Random springs in a harmonic chain of linked squares: the zero-point energy

Atoms of mass 1 (A) and 3 (B) on the infinite chain of linked squares (rings ABAB, each joined to the next by a link between A sites) have one displacement x each. An A site (1/2 of all) has 2 ring bonds and 1 link bond, and a B site has 2 ring bonds. A bond costs ½K(x_i − x_j)², with K = 4 (ring) and 1 (link). Independently, with probability 2/3, each link bond has its stiffness multiplied by 1/9.
Bound the quantum ground-state energy per atom, e, with ħ = 1.

Bounds and ranges, including those in percent, are rounded outwards (lower ends down, upper ends up). Gaps and other percentages come from the printed bounds.

Let ξ = 1 or 1/9 be the factor on a link bond's stiffness, so that ξ_k = ⟨ξᵏ⟩ = 11/27, 83/243, 731/2187, 6563/19683. With D the force-constant matrix in mass-weighted coordinates, e = ½ tr √D per atom. This is 1.053146 to 1.053182 if every ξ = 1, and 0.988529 to 0.988543 if every ξ = 1/9. It is jointly concave in the ξ's and, as a trace norm, jointly convex in their square roots. By Jensen's inequality, the uniform crystal with ξ = 11/27 gives e ≤ 1.01530, and that with ξ = 25/81 = ⟨√ξ⟩² gives e ≥ 1.00750. Raising one ξ lowers D^(−1/2), and with it the slope of e in any other, so e is also concave in the probability. Two pure domains thus give e ≥ 1/3 × 1.053146 + 2/3 × 0.988529 ≥ 1.01006.

At most μ₀ = 1 mode per atom can have ω > 0. The moments μ_k = tr Dᵏ per atom are sums over closed walks on the springs. Staying on one has the weight K(1/m_i + 1/m_j), and stepping to another at the same atom ±K/m. Using one link bond j times brings a factor ξ_j:
μ₁ = 16/3 + ½ξ₁ = 299/54
μ₂ = 416/9 + 8ξ₁ + ξ₂ = 12107/243
μ₃ = 11776/27 + 112ξ₁ + 24ξ₂ + 2ξ₃ = 1073038/2187
μ₄ = 346112/81 + (12800/9)ξ₁ + (1280/3)ξ₂ + 64ξ₃ + 4ξ₄ ≈ 5020.871

Now 2e sums ω over the modes, and μ_k sums ω²ᵏ. By Hölder's inequality, e ≤ ½√(μ₀μ₁) ≤ 1.1766 and e ≥ ½√(μ₁³/μ₂) ≥ 0.9229. Polynomials that are nonnegative for ω ≥ 0 and have no odd power beyond ω, summed over the modes, do better:
(ω − 1)²(ω − 3)²(ω² + 8ω + 19) = ω⁶ − 23ω⁴ + 235ω² − 384ω + 171 ≥ 0, so 768e ≤ 171μ₀ + 235μ₁ − 23μ₂ + μ₃, or e ≤ 1.0637.
ω(ω − 2)²(ω − 3)²(31ω³ + 310ω² + 1111ω + 1500) = 31ω⁸ − 842ω⁶ + 8623ω⁴ − 50004ω² + 54000ω ≥ 0, so 108000e ≥ 50004μ₁ − 8623μ₂ + 842μ₃ − 31μ₄, or e ≥ 0.9696.

Such polynomials with n double roots need the moments up to μ_2n, and the best roots are Gauss nodes. The moments are exact, from an expansion in the fluctuations of ξ with the listed number of terms.
n | μ_2n/μ_(2n−1) | terms | e ≥ | e ≤ | gap/upper bound | seconds from n − 1 to n
2 | 10.2 | 23 | 0.979 | 1.059 | 7.6% | 0.002
3 | 10.6 | 41 | 0.992 | 1.039 | 4.5% | 0.002
4 | 10.9 | 62 | 0.9945 | 1.0190 | 2.4% | 0.003
5 | 11.1 | 101 | 1.0038 | 1.0158 | 1.2% | 0.003
6 | 11.2 | 152 | 1.0049 | 1.0152 | 1.0% | 0.003
8 | 11.4 | 292 | 1.0074 | 1.0120 | 0.45% | 0.005
10 | 11.5 | 540 | 1.0080 | 1.0115 | 0.35% | 0.006
12 | 11.6 | 1028 | 1.00928 | 1.01135 | 0.20% | 0.009
14 | 11.7 | 1748 | 1.00958 | 1.01103 | 0.14% | 0.01
16 | 11.7 | 2968 | 1.00967 | 1.01089 | 0.12% | 0.02
The moments haven't caught up with the lower bound from uniform crystals, and 1.01006 ≤ e ≤ 1.01089.

The random mixture lies at most 0.082% above two pure domains. At other probabilities, with n = 15 or the domains for the lower bound:
probability | μ₁ | μ₂ | e ≥ | e ≤ | excess over domains
0.1 | 521/90 | 22037/405 | 1.04668 (domains) | 1.04726 | at most 0.056%
0.25 | 103/18 | 4309/81 | 1.03699 (domains) | 1.03783 | at most 0.081%
0.5 | 101/18 | 4145/81 | 1.02083 (domains) | 1.02185 | at most 0.10%
0.75 | 5.5 | 1327/27 | 1.00468 (domains) | 1.00554 | at most 0.086%
0.9 | 163/30 | 719/15 | 0.99499 (domains) | 0.99556 | at most 0.058%